Bound states of a network with two attractive vertices and four leads

The wires are AB, BE, CD, CF of length 1; AC, AE, BF, DF, EF of length 2. Half-infinite leads start at C, E and F (two of them). A continuous ψ has the energy ∫ψ′² + Σαψ(vertex)², with α = −2 at F; α = −1 at B; α = 0 at E; α = 1 at A, C and D. Count the levels λ = −κ² below the continuum, and bound them.

Bounds on λ and κ are rounded outwards (lower ones down, upper ones up), and for the supersolution κ coth κℓ is rounded down and κ/sinh κℓ up. Percentages and factors come from the printed bounds, and are rounded up.

For given vertex values, named after the vertices, the least energy is approached with ψ linear on the wires and nearly constant on the leads:

3A² + 3B²/2 + 7C²/2 + 5D²/2 + 2E² + F²/2 − 2AB − AC − AE − 2BE − BF − 2CD − 2CF − DF − EF
= (5/2)(D − 2C/5 − F/5)² + (31/10)(C − 5A/31 − 12F/31)² + (181/62)(A − 62B/181 − 31E/181 − 12F/181)² + (419/362)(B − 424E/419 − 205F/419)² + (611/838)(E − 927F/611)² − (1242/611)F².

With one negative square, there is exactly one negative level.

Cutting every wire at its midpoint lowers all levels, and forcing ψ = 0 at a vertex's neighbours raises the lowest. Either way, each attractive vertex is left at the centre of a star, whose κ solves one equation.

vertex | cut star | pinned star
B | κ[2 tanh(κ/2) + tanh(κ)] = 1, κ ≤ 0.745 | unbound: Σ1/ℓ = 5/2 ≥ 1
F | κ[2 + tanh(κ/2) + 3 tanh(κ)] = 2, κ ≤ 0.536 | unbound: Σ1/ℓ = 5/2 ≥ 2

So λ₁ ≥ −0.556. No pinned star binds, though the network does.

For given vertex values, the least energy plus κ²∫ψ² is a quadratic form. Its matrix Q has the diagonal α + κ×(leads) + Σκ coth κℓ and the off-diagonals −κ/sinh κℓ. At κ = 0.31, (κ coth κℓ, κ/sinh κℓ) is (1.031, 0.985) for ℓ = 1; (0.562, 0.470) for ℓ = 2. Rounded down and applied to (47, 99, 39, 33, 68, 100), Q gives

A: 3.155×47 − 0.985×99 − 0.470×(39 + 68) = 0.48
B: 1.624×99 − 0.985×(47 + 68) − 0.470×100 = 0.501
C: 3.934×39 − 0.470×47 − 0.985×(33 + 100) = 0.331
D: 2.593×33 − 0.985×39 − 0.470×100 = 0.154
E: 2.465×68 − 0.470×(47 + 100) − 0.985×99 = 1.015
F: 1.337×100 − 0.470×(99 + 33 + 68) − 0.985×39 = 1.285

Such a positive vector with no negative row (a supersolution) makes Q positive semidefinite, so λ₁ ≥ −0.0961. In general Q has one negative pivot for each level below −κ². Take the pivots from A to F.

At κ = 0.305 they are 3.15, 1.31, 3.84, 2.34, 1.40, 0.0063, and at 0.304 the negative one is F's −0.00050, so −0.09303 ≤ λ₁ ≤ −0.09241.

Against that upper bound, κ² of the deepest cut star overstates the binding energy by at most a factor of 6.1, and the supersolution, with κ set just above the numerical ground state's, overstates it by at most 4.0%.

With R the inverse of the zero-energy form's matrix, changing one α by −1/Rᵥᵥ makes that form singular, and a level passes through zero.

vertex | α | Rᵥᵥ | the count becomes
A | 1 | 373/1242 | 2 for α < −869/373 ≈ −2.33
B | −1 | 0.2520 | 2 for α < about −4.97
C | 1 | 0.1940 | 2 for α < about −4.15
D | 1 | 457/1242 | 2 for α < −785/457 ≈ −1.72
E | 0 | 11/46 | 2 for α < −46/11 ≈ −4.18
F | −2 | −611/1242 | 0 for α ≥ 20/611 ≈ 0.0327